The second gap of the optical superlattice 3 cos 2x − 2.5 cos 4x + 3 cos 6x

An atom on the infinite line has H = −d²/dx² + V with V = 3 cos 2x − 2.5 cos 4x + 3 cos 6x, of period π, in recoil units. Bound the gap between bands 2 and 3.

Bounds are rounded outwards (lower ones down, upper ones up). Percentages, and bounds on the gap for this V, come from the printed numbers.

V is even, so by Floquet theory gap n lies between the levels aₙ and bₙ that grow out of cos nx and sin nx. Here they are a₂ and b₂, of period π. Adding the amplitudes gives V ≥ v = −8.5.

a₂ is the second level among 1, cos 2x, cos 4x, …, where
V × 1 = 3 cos 2x − 2.5 cos 4x + 3 cos 6x
V cos 2x = 1.5 − 1.25 cos 2x + 3 cos 4x − 1.25 cos 6x + 1.5 cos 8x
V cos 4x = −1.25 + 3 cos 2x + 1.5 cos 6x − 1.25 cos 8x + 1.5 cos 10x
Twice the mean of f(H − E)g, for f and g up to cos 4x, is the matrix

  [−2E, 3, −2.5]
  [3, 2.75 − E, 3]
  [−2.5, 3, 16 − E]

At E = 3.677 its pivots in Gaussian elimination (exact in sign) are −7.35, 0.297 and −0.0369. As two are negative, min–max gives a₂ < 3.677. On the omitted waves H − E ≥ q² + v − E, where q ≥ 6 is the wave number. So the Schur complement is at least the matrix minus Σ uuᵀ/(q² + v − E), with u each wave's column of couplings. For the lower bound take E = 3.637:

omitted | u | denominator
cos 6x | (3, −1.25, 1.5) | 36 − 8.5 − 3.637 = 23.863
cos 8x | (0, 1.5, −1.25) | 64 − 8.5 − 3.637 = 51.863
cos 10x | (0, 0, 1.5) | 100 − 8.5 − 3.637 = 87.863

The entries that change are
(1, 1): −7.274 − 9/23.863 ≈ −7.6511529
(1, 2): 3 + 3.75/23.863 ≈ 3.1571470
(1, 3): −2.5 − 4.5/23.863 ≈ −2.6885765
(2, 2): −0.887 − 1.5625/23.863 − 2.25/51.863 ≈ −0.9958615
(2, 3): 3 + 1.875/23.863 + 1.875/51.863 ≈ 3.1147265
(3, 3): 12.363 − 2.25/23.863 − 1.5625/51.863 − 2.25/87.863 ≈ 12.2129763

The pivots become −7.65, 0.307 and 0.0544. As only one is negative, a₂ ≥ 3.637.

b₂ is the lowest level among sin 2x, sin 4x, sin 6x, …, where
V sin 2x = 1.25 sin 2x − 1.25 sin 6x + 1.5 sin 8x
V sin 4x = 1.5 sin 6x − 1.25 sin 8x + 1.5 sin 10x
V sin 6x = −1.25 sin 2x + 1.5 sin 4x + 1.5 sin 8x − 1.25 sin 10x + 1.5 sin 12x
Up to sin 6x the matrix is

  [5.25 − E, 0, −1.25]
  [0, 16 − E, 1.5]
  [−1.25, 1.5, 36 − E]

At E = 5.199 its pivots are 0.0510, 10.8 and −0.0446. As one is negative, b₂ < 5.199. For the lower bound take E = 5.149:

omitted | u | denominator
sin 8x | (1.5, −1.25, 1.5) | 64 − 8.5 − 5.149 = 50.351
sin 10x | (0, 1.5, −1.25) | 100 − 8.5 − 5.149 = 86.351
sin 12x | (0, 0, 1.5) | 144 − 8.5 − 5.149 = 130.351

The entries that change are
(1, 1): 0.101 − 2.25/50.351 ≈ 0.056314
(1, 2): 0 + 1.875/50.351 ≈ 0.037239
(1, 3): −1.25 − 2.25/50.351 ≈ −1.294686
(2, 2): 10.851 − 1.5625/50.351 − 2.25/86.351 ≈ 10.793911
(2, 3): 1.5 + 1.875/50.351 + 1.875/86.351 ≈ 1.558952
(3, 3): 30.851 − 2.25/50.351 − 1.5625/86.351 − 2.25/130.351 ≈ 30.770958

The pivots become 0.0563, 10.8 and 0.464. As none is negative, b₂ ≥ 5.149.

So 1.472 ≤ b₂ − a₂ ≤ 1.562. With other numbers of waves in each sector:

waves | a₂ | b₂ | uncertainty/gap | time
2 | [3.34, 3.91] | [5.13, 5.26] | 46% | 2 ms
3 | [3.637, 3.677] | [5.149, 5.199] | 5.9% | 6 ms
4 | [3.637, 3.677] | [5.15682, 5.15704] | 2.7% | 3 ms
5 | [3.64285, 3.64347] | [5.156829, 5.156914] | 0.047% | 11 ms
6 | [3.642907, 3.642927] | [5.156833, 5.156844] | 0.0020% | 13 ms
7 | [3.6429084, 3.6429166] | [5.15683351, 5.15683357] | 0.00055% | 2 ms

The gap therefore lies in [1.51391691, 1.51392517].

Perturbatively, a₂ − b₂ is about twice the amplitude for scattering from wave number −2 to 2. Keeping only forward steps:
−2 → 0 → 2: 1.5×1.5/4 ≈ 0.5625
−2 → 2: −1.25
Twice their sum is about −1.38, which is 0.912 times the true value.

Changing one amplitude:

amplitude of cos 6x | a₂ − b₂
−3 | [−0.674, −0.673]
0 | [−1.14, −1.13]
1.5 | [−1.34, −1.33]
3 | [−1.52, −1.51]
6 | [−1.74, −1.73]
9 | [−1.79, −1.78]